From DQG towards DQG+T1+T2, one inequality at a time: C₃HNO (SMILES O=C=NC#C) with C2–C3 at 1.8 Å, (6e, 6o)

The model geometry is planar Cs, with these bond lengths in Å: C1–O 1.15; C1–N 1.21; C2–N 1.27; C2–C3 1.21; C3–H 1.04. Angles: O–C1–N 180°, N–C2–C3 180°, C2–C3–H 180°, C2–N–C1 160°. From there C2–C3 is set to 1.8 Å, the pieces moving rigidly. H is the Coulomb Hamiltonian of 6 electrons in the 6 natural orbitals of a ¹A′ CASSCF/6-31G solution, with 14 inner orbitals (12 a′, 2 a″) kept full. This finite model is defined by its integrals in double precision, and its lower bounds say nothing about the continuum.

Orbitals (Cs labels; main atomic weights):
1 (a′): σ(C2–C3); C2 2s 30%, C3 2p 26%, C2 2p 24%
2 (a″): π(C2–C3); C3 2p 53%, C2 2p 42%
3 (a′): in-plane π(C2–C3); C3 2p 53%, C2 2p 42%
4 (a′): in-plane π*(C2–C3); C3 2p 47%, C2 2p 46%
5 (a″): π*(C2–C3); C3 2p 47%, C2 2p 46%
6 (a′): σ*(C2–C3); C2 2s 33%, C3 2s 28%, C3 2p 23%

The determinant Φ with occupations |222000⟩ lies at −242.9525 hartree. E is H's lowest singlet eigenvalue, in millihartree (mEh) from there, and −E will be called the correlation energy. Starting from the DQG lower bound, how much does each short violated inequality of type T1 or T2 buy?

Energy bounds are rounded outwards (lower ones down, upper ones up). The gaps and percentages that follow come from the printed numbers.

⟨H⟩ is linear in the one- and two-electron density matrices (the moments), so its minimum under conditions that every state obeys is a lower bound, here certified in interval arithmetic. The minimizing moments are called the optimum. With annihilators a, occupations n = a†a and their total N, ⟨B†B⟩ ≥ 0 for any linear combination B of monomials aa (D), a†a† (Q) or a†a (G). For aaa (T1) or a†aa (T2), the three-electron terms cancel in ⟨B†B + BB†⟩ ≥ 0. The moments are spin-invariant, and obey the sum rules ⟨X(N − 6)⟩ = ⟨XS_z⟩ = 0 for X = 1 or a†a.

Full CI (95 ¹A′ functions) gives a state Ψ with the leading weights |222000⟩ 0.700, |220200⟩ 0.066, |202020⟩ 0.066, |211110⟩ 0.058, |121101⟩ 0.028, |112011⟩ 0.027 and occupations 1.892, 1.715, 1.714, 0.280, 0.278, 0.121. Ψ proves E ≤ −224.34 and is numerically exact, so a lower bound's gap to that is its own slack. DQG gives E ≥ −238.66, a gap of 6.4% of the correlation energy, and DQG+T1+T2 gives E ≥ −227.86 (1.6%, in 1.0 s). Each step below finds a few monomials that expose a violation in the last optimum, imposes the condition on all their combinations (a small block of its matrix), and minimizes again. Progress is given as a share of the way from DQG to DQG+T1+T2. Moments are uncertified, and those of the DQG optimum include the occupations 1.888, 1.719, 1.718, 0.275, 0.274, 0.126.

Step 1. The optimum violates T1 on orbitals 3 [in-plane π(C2–C3)], 4 [in-plane π*(C2–C3)] and 6 [σ*(C2–C3)]. Take B₁ = a₆↓a₆↑a₃↑ and B₂ = a₄↓a₄↑a₃↑ (braces are anticommutators).
rounded mean of | Ψ | DQG
{B₁†, B₁} = n₃↑n₆↑n₆↓ + (1−n₃↑)(1−n₆↑)(1−n₆↓) = 1 − n₃↑ − n₆↑ − n₆↓ + n₃↑n₆↑ + n₃↑n₆↓ + n₆↑n₆↓ | 0.128 | 0.122
{B₂†, B₂} = n₃↑n₄↑n₄↓ + (1−n₃↑)(1−n₄↑)(1−n₄↓) | 0.004 | −0.002
{B₁†, B₂} = [n₃↑ + (1−n₃↑)]a†₆↑a†₆↓a₄↓a₄↑ = a†₆↑a†₆↓a₄↓a₄↑ | 0.020 | 0.033
The last column's −0.002 for B₂ is already impossible, and the cross term makes it worse. For B = B₁ − 3B₂, ⟨B†B + BB†⟩ = 0.122 − 9×0.002 − 6×0.033 = −0.094, against 0.044 in Ψ. Then E ≥ −238.39, up by 0.27, and 2.5% of the way.

Step 2. The optimum violates T1 on orbitals 1 [σ(C2–C3)], 2 [π(C2–C3)], 3 [in-plane π(C2–C3)], 5 [π*(C2–C3)] and 6 [σ*(C2–C3)]. Take B₁ = a₅↓a₃↑a₂↑ and B₂ = a₆↓a₃↑a₁↑.
rounded mean of | Ψ | after step 1
{B₁†, B₁} = n₂↑n₃↑n₅↓ + (1−n₂↑)(1−n₃↑)(1−n₅↓) = 1 − n₂↑ − n₃↑ − n₅↓ + n₂↑n₃↑ + n₂↑n₅↓ + n₃↑n₅↓ | 0.010 | 0.023
{B₂†, B₂} = n₁↑n₃↑n₆↓ + (1−n₁↑)(1−n₃↑)(1−n₆↓) | 0.012 | −0.001
{B₁†, B₂} = [n₃↑ + (1−n₃↑)]a†₂↑a†₅↓a₆↓a₁↑ = a†₂↑a†₅↓a₆↓a₁↑ | 0.007 | 0.015
The last column's −0.001 for B₂ is already impossible, and the cross term makes it worse. For B = B₁ − 2B₂, ⟨B†B + BB†⟩ = 0.023 − 4×0.001 − 4×0.015 = −0.041, against 0.030 in Ψ. Then E ≥ −238.09, up by 0.30, and 5.3% of the way.

Step 3. The optimum violates T1 on orbitals 2 [π(C2–C3)], 3 [in-plane π(C2–C3)], 4 [in-plane π*(C2–C3)] and 5 [π*(C2–C3)]. Take B₁ = a₅↑a₄↑a₃↓ and B₂ = a₅↓a₅↑a₂↑.
rounded mean of | Ψ | after step 2
{B₁†, B₁} = n₃↓n₄↑n₅↑ + (1−n₃↓)(1−n₄↑)(1−n₅↑) = 1 − n₃↓ − n₄↑ − n₅↑ + n₃↓n₄↑ + n₃↓n₅↑ + n₄↑n₅↑ | 0.012 | 0.010
{B₂†, B₂} = n₂↑n₅↑n₅↓ + (1−n₂↑)(1−n₅↑)(1−n₅↓) | 0.004 | 0.006
{B₁†, B₂} = −[n₅↑ + (1−n₅↑)]a†₃↓a†₄↑a₅↓a₂↑ = −a†₃↓a†₄↑a₅↓a₂↑ | 0.000 | −0.017
In the last column the cross term's size exceeds the Cauchy–Schwarz limit √(0.010×0.006) = 0.008. For B = B₁ + B₂, ⟨B†B + BB†⟩ = 0.010 + 0.006 − 2×0.017 = −0.018, against 0.016 in Ψ. Then E ≥ −238.07, up by 0.02, and 5.5% of the way.

Step 4. The optimum violates T1 on orbitals 1 [σ(C2–C3)], 2 [π(C2–C3)], 3 [in-plane π(C2–C3)], 4 [in-plane π*(C2–C3)] and 6 [σ*(C2–C3)]. Take B₁ = a₄↓a₃↑a₂↑ and B₂ = a₆↓a₂↑a₁↑.
rounded mean of | Ψ | after step 3
{B₁†, B₁} = n₂↑n₃↑n₄↓ + (1−n₂↑)(1−n₃↑)(1−n₄↓) = 1 − n₂↑ − n₃↑ − n₄↓ + n₂↑n₃↑ + n₂↑n₄↓ + n₃↑n₄↓ | 0.010 | 0.020
{B₂†, B₂} = n₁↑n₂↑n₆↓ + (1−n₁↑)(1−n₂↑)(1−n₆↓) | 0.012 | −0.001
{B₁†, B₂} = −[n₂↑ + (1−n₂↑)]a†₃↑a†₄↓a₆↓a₁↑ = −a†₃↑a†₄↓a₆↓a₁↑ | −0.007 | −0.014
The last column's −0.001 for B₂ is already impossible, and the cross term makes it worse. For B = B₁ + 2B₂, ⟨B†B + BB†⟩ = 0.020 − 4×0.001 − 4×0.014 = −0.040, against 0.030 in Ψ. Then E ≥ −237.83, up by 0.24, and 7.7% of the way.

Step 5. The optimum violates T1 on orbitals 1 [σ(C2–C3)], 2 [π(C2–C3)] and 6 [σ*(C2–C3)]. Take B₁ = a₂↓a₂↑a₁↑ and B₂ = a₆↓a₆↑a₁↑.
rounded mean of | Ψ | after step 4
{B₁†, B₁} = n₁↑n₂↑n₂↓ + (1−n₁↑)(1−n₂↑)(1−n₂↓) = 1 − n₁↑ − n₂↑ − n₂↓ + n₁↑n₂↑ + n₁↑n₂↓ + n₂↑n₂↓ | 0.790 | 0.795
{B₂†, B₂} = n₁↑n₆↑n₆↓ + (1−n₁↑)(1−n₆↑)(1−n₆↓) | 0.008 | 0.002
{B₁†, B₂} = [n₁↑ + (1−n₁↑)]a†₂↑a†₂↓a₆↓a₆↑ = a†₂↑a†₂↓a₆↓a₆↑ | −0.053 | −0.086
In the last column the cross term's size exceeds the Cauchy–Schwarz limit √(0.795×0.002) = 0.040. For B = B₁ + 6B₂, ⟨B†B + BB†⟩ = 0.795 + 36×0.002 − 12×0.086 = −0.165, against 0.442 in Ψ. Then E ≥ −237.39, up by 0.44, and 12% of the way.

Step 6. The optimum violates T1 on orbitals 1 [σ(C2–C3)], 3 [in-plane π(C2–C3)] and 6 [σ*(C2–C3)]. Take B₁ = a₃↓a₃↑a₁↑ and B₂ = a₆↓a₆↑a₁↑.
rounded mean of | Ψ | after step 5
{B₁†, B₁} = n₁↑n₃↑n₃↓ + (1−n₁↑)(1−n₃↑)(1−n₃↓) = 1 − n₁↑ − n₃↑ − n₃↓ + n₁↑n₃↑ + n₁↑n₃↓ + n₃↑n₃↓ | 0.790 | 0.794
{B₂†, B₂} = n₁↑n₆↑n₆↓ + (1−n₁↑)(1−n₆↑)(1−n₆↓) | 0.008 | 0.005
{B₁†, B₂} = [n₁↑ + (1−n₁↑)]a†₃↑a†₃↓a₆↓a₆↑ = a†₃↑a†₃↓a₆↓a₆↑ | −0.053 | −0.098
In the last column the cross term's size exceeds the Cauchy–Schwarz limit √(0.794×0.005) = 0.063. For B = B₁ + 6B₂, ⟨B†B + BB†⟩ = 0.794 + 36×0.005 − 12×0.098 = −0.202, against 0.442 in Ψ. Then E ≥ −237.20, up by 0.19, and 14% of the way.

Step 7. The optimum violates T1 on orbitals 2 [π(C2–C3)], 3 [in-plane π(C2–C3)], 4 [in-plane π*(C2–C3)] and 5 [π*(C2–C3)]. Take B₁ = a₄↑a₂↓a₂↑ and B₂ = a₅↑a₃↑a₂↓.
rounded mean of | Ψ | after step 6
{B₁†, B₁} = n₂↑n₂↓n₄↑ + (1−n₂↑)(1−n₂↓)(1−n₄↑) = 1 − n₂↑ − n₂↓ − n₄↑ + n₂↑n₂↓ + n₂↑n₄↑ + n₂↓n₄↑ | 0.158 | 0.159
{B₂†, B₂} = n₂↓n₃↑n₅↑ + (1−n₂↓)(1−n₃↑)(1−n₅↑) | 0.039 | 0.038
{B₁†, B₂} = −[n₂↓ + (1−n₂↓)]a†₂↑a†₄↑a₅↑a₃↑ = −a†₂↑a†₄↑a₅↑a₃↑ | 0.073 | 0.084
In the last column the cross term's size exceeds the Cauchy–Schwarz limit √(0.159×0.038) = 0.078. For B = B₁ − 2B₂, ⟨B†B + BB†⟩ = 0.159 + 4×0.038 − 4×0.084 = −0.025, against 0.022 in Ψ. Then E ≥ −237.11, up by 0.09, and 14% of the way.

Step 8. The optimum violates T1 on orbitals 1 [σ(C2–C3)], 2 [π(C2–C3)], 3 [in-plane π(C2–C3)] and 6 [σ*(C2–C3)]. Take B₁ = a₂↓a₂↑a₁↑, B₂ = a₃↓a₃↑a₁↑ and B₃ = a₆↓a₆↑a₁↑.
rounded mean of | Ψ | after step 7
{B₁†, B₁} = n₁↑n₂↑n₂↓ + (1−n₁↑)(1−n₂↑)(1−n₂↓) = 1 − n₁↑ − n₂↑ − n₂↓ + n₁↑n₂↑ + n₁↑n₂↓ + n₂↑n₂↓ | 0.790 | 0.795
{B₂†, B₂} = n₁↑n₃↑n₃↓ + (1−n₁↑)(1−n₃↑)(1−n₃↓) | 0.790 | 0.791
{B₃†, B₃} = n₁↑n₆↑n₆↓ + (1−n₁↑)(1−n₆↑)(1−n₆↓) | 0.008 | 0.009
{B₁†, B₂} = [n₁↑ + (1−n₁↑)]a†₂↑a†₂↓a₃↓a₃↑ = a†₂↑a†₂↓a₃↓a₃↑ | 0.012 | 0.022
{B₁†, B₃} = [n₁↑ + (1−n₁↑)]a†₂↑a†₂↓a₆↓a₆↑ = a†₂↑a†₂↓a₆↓a₆↑ | −0.053 | −0.083
{B₂†, B₃} = [n₁↑ + (1−n₁↑)]a†₃↑a†₃↓a₆↓a₆↑ = a†₃↑a†₃↓a₆↓a₆↑ | −0.053 | −0.083
For B = B₁ + B₂ + 7B₃, the last column gives ⟨B†B + BB†⟩ = 0.795 + 0.791 + 49×0.009 + 2×0.022 − 14×0.083 − 14×0.083 = −0.253, against 0.512 in Ψ. Then E ≥ −236.21, up by 0.90, and 23% of the way.

Some later steps, taken in the same way:
step | type | the block's lowest eigenvalue | E ≥ | of the way | gap over −E
10 | T2 | −0.0067 | −235.53 | 29% | 5.0%
15 | T1 | −0.0042 | −234.42 | 39% | 4.5%
20 | T2 | −0.0018 | −233.87 | 44% | 4.2%
30 | T2 | −0.0012 | −232.94 | 53% | 3.8%
40 | T1 | −0.0013 | −232.75 | 55% | 3.7%

At step 10, withdrawing the block of step 1, 2, 3, 4, 5, 6, 7 or 8 would cost 0.08, 0.24, 0.08, 0.40, under 0.01, under 0.01, under 0.01 or 1.17 mEh. After step 40, the whole matrices still have an eigenvalue of −0.0078 in T1 and −0.011 in T2.